Density-matrix bounds for the cyanogen radical cation (NCCN⁺) as N1–C1–C2 bends, (5e, 5o)

The model geometry is linear, with these bond lengths in Å: C1–N1, C2–N2 1.19; C1–C2 1.35. From there the angle N1–C1–C2 is set to θ = 90°, 105°, 120°, 135°, 150°, 165° and 180°, the two arms turning rigidly. At each point H is the Coulomb Hamiltonian of 5 electrons in the 5 natural orbitals of a ²A′ CASSCF/cc-pVDZ solution, with 10 inner orbitals (10 a′) kept full. This finite model is defined by its integrals in double precision, and its lower bounds say nothing about the continuum.

Orbitals at 165° (Cs labels; main atomic weights):
1 (a″): π(C–N, C–C); C2 2p 33%, C1 2p 27%, N2 2p 21%
2 (a″): π(C–N); N1 2p 34%, N2 2p 31%, C1 2p 19%
3 (a′): in-plane π(C2–N2); N2 2p 62%, C2 2p 23%
4 (a″): π*(C–N); N1 2p 31%, N2 2p 30%, C2 2p 20%
5 (a″): π*(C–N, C–C); C1 2p 34%, C2 2p 31%, N2 2p 18%

E(θ) is H's lowest doublet eigenvalue, in millihartree (mEh) from −184.139 hartree. The correlation energy will mean its depth below Φ, the high-spin determinant of these orbitals with most weight in that state. How do the lower bounds hold up along this path, and what do they prove about its shape?

Energy bounds are rounded outwards (lower ones down, upper ones up). The gaps and percentages that follow come from the printed numbers, and are rounded up where marked ≤.

⟨H⟩ is linear in the one- and two-electron density matrices (the moments), so its minimum under conditions that every state obeys is a lower bound, here certified in interval arithmetic. The minimizing moments are called the optimum. With annihilators a, occupations n = a†a and their total N, ⟨B†B⟩ ≥ 0 for any linear combination B of monomials aa (D), a†a† (Q) or a†a (G). For aaa (T1) or a†aa (T2), the three-electron terms cancel in ⟨B†B + BB†⟩ ≥ 0. With S_z = S = 1/2, the sum rules are ⟨X(N↑ − 3)⟩ = ⟨X(N↓ − 2)⟩ = ⟨XS₊⟩ = 0 for X = 1 or a†a.

Full CI gives the trial state Ψ (²A′), which is numerically exact, so the gaps below are the lower bounds' own slack.
θ | natural occupations | weight of Φ | correlation energy | E ≤
90° | 1.95 1.90 1.00 0.10 0.05 | 0.92 | 65.2 | −13.958
105° | 1.94 1.90 1.00 0.11 0.05 | 0.92 | 66.9 | −35.142
120° | 1.94 1.90 1.00 0.11 0.05 | 0.92 | 68.1 | −49.467
135° | 1.94 1.90 1.00 0.11 0.05 | 0.92 | 69.0 | −59.243
150° | 1.94 1.90 1.00 0.11 0.05 | 0.92 | 69.6 | −65.774
165° | 1.94 1.90 1.00 0.12 0.05 | 0.92 | 69.9 | −69.594
180° | 1.94 1.90 1.00 0.12 0.05 | 0.92 | 70.0 | −70.861

Lower bounds, with each gap as a share of the correlation energy:
θ | DQ | DQG | DQG+T1 | DQG+T1+T2
90° | −87.1 (112%) | −15.251 (2.0%) | −14.005 (0.072%) | −13.959 (≤ 0.0016%)
105° | −122.4 (130%) | −36.385 (1.9%) | −35.201 (0.088%) | −35.143 (≤ 0.0015%)
120° | −145.6 (141%) | −50.727 (1.9%) | −49.543 (0.11%) | −49.468 (≤ 0.0015%)
135° | −160.6 (147%) | −60.549 (1.9%) | −59.335 (0.13%) | −59.244 (≤ 0.0015%)
150° | −169.6 (149%) | −67.130 (1.9%) | −65.879 (0.15%) | −65.775 (≤ 0.0015%)
165° | −174.1 (150%) | −70.989 (2.0%) | −69.707 (0.16%) | −69.595 (≤ 0.0015%)
180° | −175.5 (149%) | −72.271 (2.0%) | −70.978 (0.17%) | −70.862 (≤ 0.0015%)
mean seconds | 0.1 | 0.2 | 0.4 | 1.6

Next is the DQG optimum, uncertified. An eigenvalue is the least value of a condition's mean square over B with coefficients of norm 1 (– if above −10⁻⁵).
θ | DQG gap | largest difference from Ψ's occupations | T1 eigenvalue | T2 eigenvalue | gap closed by T1
90° | 1.293 | 0.0028 | −0.0046 | −0.0077 | 96%
105° | 1.243 | 0.0025 | −0.0047 | −0.0078 | 95%
120° | 1.260 | 0.0028 | −0.0049 | −0.0083 | 94%
135° | 1.306 | 0.0035 | −0.0052 | −0.0086 | 93%
150° | 1.356 | 0.0042 | −0.0054 | −0.0090 | 92%
165° | 1.395 | 0.0050 | −0.0056 | −0.0092 | 92%
180° | 1.410 | 0.0054 | −0.0057 | −0.0092 | 92%

At 90°, Ψ has the leading weights |22100⟩ 0.924, |11111⟩ 0.028, |20120⟩ 0.027 (digits are occupations of that point's natural orbitals, in order). The DQG optimum violates T2, for example on orbitals 1 [π(C–N, C–C)], 4 [π*(C–N)] and 5 [π*(C–N, C–C)]. Take B₁ = a†₁↑a₄↓a₁↓ and B₂ = a†₅↑a₅↓a₄↓ (braces are anticommutators).
rounded mean of | Ψ | DQG
{B₁†, B₁} = (1−n₁↑)n₁↓n₄↓ + n₁↑(1−n₁↓)(1−n₄↓) = n₁↑ − n₁↑n₁↓ − n₁↑n₄↓ + n₁↓n₄↓ | 0.0114 | 0.0052
{B₂†, B₂} = n₄↓(1−n₅↑)n₅↓ + (1−n₄↓)n₅↑(1−n₅↓) | 0.0010 | −0.0002
{B₁†, B₂} = −[n₄↓ + (1−n₄↓)]a†₁↓a†₅↑a₅↓a₁↑ = −a†₁↓a†₅↑a₅↓a₁↑ | −0.0026 | −0.0043
The last column's −0.0002 for B₂ is already impossible, and the cross term makes it worse. For B = B₁ + B₂, ⟨B†B + BB†⟩ = 0.0052 − 0.0002 − 2×0.0043 = −0.0036, against 0.0072 in Ψ. Alone, this 2×2 block, the better of two tried, gives E ≥ −15.161, closing 7.0% of the gap.

At 165°, Ψ has the leading weights |22100⟩ 0.916, |11111⟩ 0.033, |20120⟩ 0.029. The DQG optimum violates T1, for example on orbitals 1 [π(C–N, C–C)], 2 [π(C–N)] and 4 [π*(C–N)]. Take B₁ = a₄↑a₂↓a₁↑ and B₂ = a₄↓a₂↑a₁↑.
rounded mean of | Ψ | DQG
{B₁†, B₁} = n₁↑n₂↓n₄↑ + (1−n₁↑)(1−n₂↓)(1−n₄↑) = 1 − n₁↑ − n₂↓ − n₄↑ + n₁↑n₂↓ + n₁↑n₄↑ + n₂↓n₄↑ | 0.0128 | 0.0052
{B₂†, B₂} = n₁↑n₂↑n₄↓ + (1−n₁↑)(1−n₂↑)(1−n₄↓) | 0.0013 | 0.0005
{B₁†, B₂} = [n₁↑ + (1−n₁↑)]a†₂↓a†₄↑a₄↓a₂↑ = a†₂↓a†₄↑a₄↓a₂↑ | 0.0036 | 0.0060
In the last column the cross term's size exceeds the Cauchy–Schwarz limit √(0.0052×0.0005) = 0.0016. For B = B₁ − B₂, ⟨B†B + BB†⟩ = 0.0052 + 0.0005 − 2×0.0060 = −0.0063, against 0.0069 in Ψ. Alone, this 2×2 block gives E ≥ −70.907, closing 5.9% of the gap.

That optimum also violates T2, for example on orbitals 2 [π(C–N)], 4 [π*(C–N)] and 5 [π*(C–N, C–C)]. Take B₁ = a†₂↓a₅↑a₂↑ and B₂ = a†₄↓a₅↑a₄↑.
rounded mean of | Ψ | DQG
{B₁†, B₁} = n₂↑(1−n₂↓)n₅↑ + (1−n₂↑)n₂↓(1−n₅↑) = n₂↓ − n₂↑n₂↓ + n₂↑n₅↑ − n₂↓n₅↑ | 0.0126 | 0.0050
{B₂†, B₂} = n₄↑(1−n₄↓)n₅↑ + (1−n₄↑)n₄↓(1−n₅↑) | 0.0013 | 0.0006
{B₁†, B₂} = [n₅↑ + (1−n₅↑)]a†₂↑a†₄↓a₄↑a₂↓ = a†₂↑a†₄↓a₄↑a₂↓ | 0.0036 | 0.0060
In the last column the cross term's size exceeds the Cauchy–Schwarz limit √(0.0050×0.0006) = 0.0017. For B = B₁ − B₂, ⟨B†B + BB†⟩ = 0.0050 + 0.0006 − 2×0.0060 = −0.0064, against 0.0067 in Ψ. Alone, this 2×2 block gives E ≥ −70.907, closing 5.9% of the gap.

At 180°, where the DQG gap is largest in mEh, Ψ has the leading weights |22100⟩ 0.916, |11111⟩ 0.033, |20120⟩ 0.029. The DQG optimum violates T1, for example on orbitals 1 [π(C–N, C–C)], 2 [π(C–N)] and 4 [π*(C–N)]. Take B₁ = a₄↑a₂↓a₁↑ and B₂ = a₄↓a₂↑a₁↑.
rounded mean of | Ψ | DQG
{B₁†, B₁} = n₁↑n₂↓n₄↑ + (1−n₁↑)(1−n₂↓)(1−n₄↑) = 1 − n₁↑ − n₂↓ − n₄↑ + n₁↑n₂↓ + n₁↑n₄↑ + n₂↓n₄↑ | 0.0128 | 0.0051
{B₂†, B₂} = n₁↑n₂↑n₄↓ + (1−n₁↑)(1−n₂↑)(1−n₄↓) | 0.0013 | 0.0005
{B₁†, B₂} = [n₁↑ + (1−n₁↑)]a†₂↓a†₄↑a₄↓a₂↑ = a†₂↓a†₄↑a₄↓a₂↑ | 0.0036 | 0.0060
In the last column the cross term's size exceeds the Cauchy–Schwarz limit √(0.0051×0.0005) = 0.0016. For B = B₁ − B₂, ⟨B†B + BB†⟩ = 0.0051 + 0.0005 − 2×0.0060 = −0.0064, against 0.0069 in Ψ. Alone, this 2×2 block gives E ≥ −72.186, closing 6.0% of the gap.

That optimum also violates T2, for example on orbitals 2 [π(C–N)], 4 [π*(C–N)] and 5 [π*(C–N, C–C)]. Take B₁ = a†₂↓a₅↑a₂↑ and B₂ = a†₄↓a₅↑a₄↑.
rounded mean of | Ψ | DQG
{B₁†, B₁} = n₂↑(1−n₂↓)n₅↑ + (1−n₂↑)n₂↓(1−n₅↑) = n₂↓ − n₂↑n₂↓ + n₂↑n₅↑ − n₂↓n₅↑ | 0.0126 | 0.0049
{B₂†, B₂} = n₄↑(1−n₄↓)n₅↑ + (1−n₄↑)n₄↓(1−n₅↑) | 0.0013 | 0.0005
{B₁†, B₂} = [n₅↑ + (1−n₅↑)]a†₂↑a†₄↓a₄↑a₂↓ = a†₂↑a†₄↓a₄↑a₂↓ | 0.0036 | 0.0060
In the last column the cross term's size exceeds the Cauchy–Schwarz limit √(0.0049×0.0005) = 0.0016. For B = B₁ − B₂, ⟨B†B + BB†⟩ = 0.0049 + 0.0005 − 2×0.0060 = −0.0066, against 0.0067 in Ψ. Alone, this 2×2 block gives E ≥ −72.188, closing 5.9% of the gap.

One point's lower bound and another's upper bound enclose E(90°) − E(180°), which the trial energies put at 56.903.
conditions | at least | at most | width over that
DQG | −15.251 − (−70.861) = 55.61 | −13.958 − (−72.271) = 58.313 | 4.8%
DQG+T1 | −14.005 − (−70.861) = 56.856 | −13.958 − (−70.978) = 57.02 | 0.29%
DQG+T1+T2 | −13.959 − (−70.861) = 56.902 | −13.958 − (−70.862) = 56.904 | 0.0035%
DQG+T1 proves that 180° is the lowest of these points in this orbital space, whereas DQG cannot rule out 165°.